Frustrating spins 2 and 5/2 on a 6-site fragment of the face-centred cubic lattice

Sites 1, 2, 5, 6 have spin s = 2; sites 3, 4 have spin s = 5/2. H = Σ J Sᵢ·Sⱼ over 7 bonds:
J = 1 on 1–3, 1–5, 2–4, 2–5, 5–6
J = x on 3–5, 4–5
As x rises from 0, bound the first point x* at which the ground state's total spin changes.

Bounds are rounded outwards (lower ones down, upper ones up), and the intercepts and slopes of the states' lines are rounded up. Percentages come from the printed bounds.

Write H = A + xB. For x ≤ 0, Lieb–Mattis applies to the sublattices {1,2,6} and {3,4,5}, of spins 3×2 = 6 and 2×5/2 + 2 = 7, so S = 1. Let E be the lowest energy with S = 1, and F that of the other 13 sectors. Certified diagonalization (0.1 s) gives, at x = 0:
S | multiplets | energy ≥ | slope ⟨B⟩ ≤
0 | 75 | −25.376 | 7.084
1 | 211 | −26.349 | 9.341
2 | 311 | −25.749 | 8.970
3 | 363 | −24.779 | 8.481
4 | 365 | −23.350 | 7.953
The 9 sectors left out have energy ≥ −21.366.

Split B into solvable pieces, with S(…) summing spins:
  S₅·S(3,4) ≥ −2×(5 + 1) = −12
So B ≥ −12. By Weyl, F ≥ −25.749 − 12x while E's state at x = 0 gives E ≤ −26.348 + 9.341x, so x* ≥ 0.599/21.341 ≥ 0.0280.

E and F are concave, so they lie above their chords and below their states' lines ⟨A⟩ + x⟨B⟩. The spin holds while one of E's lines is under F's chords, and has changed once one of F's lines is under E's chords. A coarse scan first finds the spin changed at x = 0.5, so start there.
x = 0.5: E ≥ −22.006 with line −25.285 + 6.559x, and F ≥ −22.021 (S = 0) with line −25.087 + 6.135x.
  −26.348 + 9.341x minus F's chord is −0.599 at 0 and 0.3435 at 0.5, so x* ≥ 0.5×0.599/0.9425 ≥ 0.31.
  −25.087 + 6.135x minus E's chord is 1.262 at 0 and −0.0135 at 0.5, so x* ≤ 0.5×1.262/1.2755 ≤ 0.50.
x = 0.4: E ≥ −22.765 with line −26.048 + 8.212x, and F ≥ −22.65 (S = 0) with line −25.226 + 6.442x.
  [0, 0.4] is safe: at worst, at 0.4, −22.763 < −22.650.
  −26.048 + 8.212x minus F's chord is −0.1132 at 0.4 and 0.079 at 0.5, so x* ≥ 0.4 + 0.1×0.1132/0.1922 ≥ 0.458.
  −25.087 + 6.135x minus E's chord is 0.132 at 0.4 and −0.0135 at 0.5, so x* ≤ 0.4 + 0.1×0.132/0.1455 ≤ 0.491.
x = 0.47: E ≥ −22.216 with line −25.663 + 7.338x, and F ≥ −22.206 (S = 0) with line −25.137 + 6.239x.
  [0.4, 0.47] is safe: at worst, at 0.47, −22.214 < −22.206.
  −25.663 + 7.338x minus F's chord is −0.00814 at 0.47 and 0.027 at 0.5, so x* ≥ 0.47 + 0.03×0.00814/0.03514 ≥ 0.4769.
  −25.087 + 6.135x minus E's chord is 0.01245 at 0.47 and −0.0135 at 0.5, so x* ≤ 0.47 + 0.03×0.01245/0.02595 ≤ 0.4844.
x = 0.49: E ≥ −22.0731 with line −25.4364 + 6.8642x, and F ≥ −22.0818 (S = 0) with line −25.1052 + 6.1705x.
  −25.663 + 7.338x minus F's chord is −0.00814 at 0.47 and 0.01442 at 0.49, so x* ≥ 0.47 + 0.02×0.00814/0.02256 ≥ 0.4772.
  −25.1052 + 6.1705x minus E's chord is 0.010935 at 0.47 and −0.008555 at 0.49, so x* ≤ 0.47 + 0.02×0.010935/0.01949 ≤ 0.4813.
x = 0.48: E ≥ −22.143 with line −25.5612 + 7.1214x, and F ≥ −22.1437 (S = 0) with line −25.1219 + 6.2049x.
  −25.5612 + 7.1214x minus F's chord is −0.008142 at 0.47 and 0.000772 at 0.48, so x* ≥ 0.47 + 0.01×0.008142/0.008914 ≥ 0.4791.
  −25.1219 + 6.2049x minus E's chord is 0.010403 at 0.47 and −0.000548 at 0.48, so x* ≤ 0.47 + 0.01×0.010403/0.010951 ≤ 0.4795.

So 0.4791 ≤ x* ≤ 0.4795. The width is 0.083% of the lower end, and Weyl's bound reached 5.8% of that end. To first order in x, S = 0 would cross at (−25.376 + 26.349)/(9.341 − 7.084) ≈ 0.431. Classical spins start to cant near 0.444. Further diagonalization finds a ground state with S = 0 at x = 0.481 and 0.5; S = 3 at x = 1, 1.5 and 2; S = 1 at x = 3, 5 and 10.